A wire network of eight cells at flux 1/4 per square

· 1 2 3 ·
4 4 5 5 5
6 6 7 5 8

Equal digits mark the unit squares of one cell, and thin wires follow the cells' outlines. With f = 1/4 flux quanta per square, bound the lowest eigenvalue λ of (−i d/ds − a)², where a is the vector potential along a wire and junctions are Kirchhoff. In a superconductor, λ sets the Little–Parks shift of Tc.

Bounds are rounded outwards (lower ones down, upper ones up). Percentages come from the printed bounds.

From the picture's lower left corner, the junctions are at A(2, 3), B(3, 3), C(1, 2), D(2, 2), E(3, 2), F(4, 2), G(0, 1), H(2, 1), I(5, 1), J(2, 0), K(3, 0), L(4, 0). A ring of length P whose flux is δ from an integer costs at least (2πδ/P)². Share out each wire's kinetic energy among rings:

cells enclosed | wires | P | flux | level | share | share×level ≥
1 | AC AD CD | 4 | 1/4 | π²/64 | 1/5 | 0.0308
3 | BE BF EF | 4 | 1/4 | π²/64 | 1/5 | 0.0308
4 | CD CG DH GH | 6 | 1/2 | π²/36 | 1/5 | 0.0548
6 | GH GJ HJ | 6 | 1/2 | π²/36 | 3/10 | 0.0822
7 | HJ HK JK | 4 | 1/4 | π²/64 | 1/5 | 0.0308
8 | IL IL′ | 4 | 1/4 | π²/64 | 3/10 | 0.0462
1, 2 | AB AC BE CD DE | 6 | 1/2 | π²/36 | 1/5 | 0.0548
2, 3 | AB AD BF DE EF | 6 | 1/2 | π²/36 | 1/10 | 0.0274
4, 5 | CD CG DE EF FI GH HK IL′ KL | 14 | 3/2 | π²/196 | 3/10 | 0.0151
6, 7 | GH GJ HK JK | 8 | 3/4 | π²/256 | 1/10 | 0.0038
2, 3, 5 | AB AD BF DH FI HK IL′ KL | 12 | 3/2 | π²/144 | 3/10 | 0.0205
5, 7, 8 | DE DH EF FI HJ IL JK KL | 10 | 3/2 | π²/100 | 2/5 | 0.0394
1, 4, 6, 7 | AC AD CG DH GJ HK JK | 12 | 3/2 | π²/144 | 1/10 | 0.0068

No wire's shares may exceed 1 in all, and each wire collects share×level from every ring through it. The phase θ is for later.

wire | cells beside it | ℓ | θ = 2πf∫x dy | share used | cost per probability
AB | 2 | 1 | 0 | 3/5 | 0.0548 + 0.0274 + 0.0205 = 0.1027
AC | 1 | 2 | −π/2 | 1/2 | 0.0308 + 0.0548 + 0.0068 = 0.0924
AD | 1, 2 | 1 | −π | 7/10 | 0.0308 + 0.0274 + 0.0205 + 0.0068 = 0.0855
BE | 2, 3 | 1 | −3π/2 | 2/5 | 0.0308 + 0.0548 = 0.0856
BF | 3 | 2 | −2π | 3/5 | 0.0308 + 0.0274 + 0.0205 = 0.0787
CD | 1, 4 | 1 | 0 | 9/10 | 0.0308 + 0.0548 + 0.0548 + 0.0151 = 0.1555
CG | 4 | 2 | 0 | 3/5 | 0.0548 + 0.0151 + 0.0068 = 0.0767
DE | 2, 5 | 1 | 0 | 1 | 0.0548 + 0.0274 + 0.0151 + 0.0394 = 0.1367
DH | 4, 5 | 1 | −π | 1 | 0.0548 + 0.0205 + 0.0394 + 0.0068 = 0.1215
EF | 3, 5 | 1 | 0 | 1 | 0.0308 + 0.0274 + 0.0151 + 0.0394 = 0.1127
FI | 5 | 2 | −5π/2 | 1 | 0.0151 + 0.0205 + 0.0394 = 0.0750
GH | 4, 6 | 2 | 0 | 9/10 | 0.0548 + 0.0822 + 0.0151 + 0.0038 = 0.1559
GJ | 6 | 3 | 0 | 1/2 | 0.0822 + 0.0038 + 0.0068 = 0.0928
HJ | 6, 7 | 1 | −π | 9/10 | 0.0822 + 0.0308 + 0.0394 = 0.1524
HK | 5, 7 | 2 | −3π/2 | 1 | 0.0308 + 0.0151 + 0.0038 + 0.0205 + 0.0068 = 0.0770
IL | 8 | 2 | −5π/2 | 7/10 | 0.0462 + 0.0394 = 0.0856
IL′ | 5, 8 | 2 | −2π | 9/10 | 0.0462 + 0.0151 + 0.0205 = 0.0818
JK | 7 | 1 | 0 | 4/5 | 0.0308 + 0.0038 + 0.0394 + 0.0068 = 0.0808
KL | 5 | 1 | 0 | 1 | 0.0151 + 0.0205 + 0.0394 = 0.0750

The cheapest wire bounds the whole, so λ ≥ 0.0750, set by FI and KL. From above, London's trial state has constant modulus. If its phase winds (0, 0, 0, 1, 1, 0, 0, 0) times around the cells, its loop currents 2πj obey Kirchhoff's equations, with lengths as resistances and winding − flux as the source:

4j₁ − j₂ − j₄ = −1/4
−j₁ + 4j₂ − j₃ − j₅ = −1/4
−j₂ + 4j₃ − j₅ = −1/4
−j₁ + 6j₄ − j₅ − 2j₆ = 1 − 1/2
−j₂ − j₃ − j₄ + 10j₅ − 2j₇ − 2j₈ = 1 − 1
−2j₄ + 6j₆ − j₇ = −1/2
−2j₅ − j₆ + 4j₇ = −1/4
−2j₅ + 4j₈ = −1/4

Thus j ≈ (−0.0878, −0.1279, −0.1104, 0.0268, −0.0636, −0.0940, −0.1178, −0.0943), and Σj×(right side) ≈ 0.19495. Times 4π², over the total length 29, this gives λ ≤ 0.2654. The windings (0, 0, 0, 0, 2, 1, 0, 0) give the next-lowest value, 0.2823.

Solving on each wire gives an exact count. The levels below k² number Σ⌊kℓ/π⌋ plus the negative pivots of the Hermitian matrix with diagonal Σ cot kℓ and off-diagonals −Σexp(iθ)/sin kℓ.

Here every kℓ is below π, so only the pivots count.

k | pivots, A to L | count
0.4332 | 5.17, 4.08, 3.44, 5.44, 4.12, 2.06, 1.29, 4.08, 1.70, 3.05, 2.86, 0.0017 | 0
0.4333 | 5.17, 4.08, 3.44, 5.43, 4.12, 2.06, 1.29, 4.08, 1.70, 3.05, 2.86, −0.00035 | 1

The count gives 0.187662 ≤ λ ≤ 0.187749. The rings reach 40% of that upper bound, and London's exceeds it by 41%.

The three methods at this and other fields:

flux f | rings' bound, best shares | λ | London's bound | windings
1/20 | 0.0197 | 0.0367 to 0.0368 | 0.0378 | (0, 0, 0, 0, 0, 0, 0, 0)
1/10 | 0.0390 | 0.0774 to 0.0775 | 0.0815 | (0, 0, 0, 0, 1, 0, 0, 0)
1/5 | 0.0415 | 0.134 to 0.135 | 0.177 | (0, 0, 0, 1, 1, 0, 0, 0)
1/4 | 0.0785 | 0.187662 to 0.187749 | 0.266 | (0, 0, 0, 1, 1, 0, 0, 0)
3/10 | 0.0725 | 0.214 to 0.215 | 0.302 | (0, 0, 0, 1, 2, 1, 0, 0)
2/5 | 0.0467 | 0.188 to 0.189 | 0.292 | (0, 1, 0, 1, 2, 1, 0, 0)
1/2 | 0.0784 | 0.178 to 0.179 | 0.370 | (0, 1, 0, 1, 2, 1, 1, 0)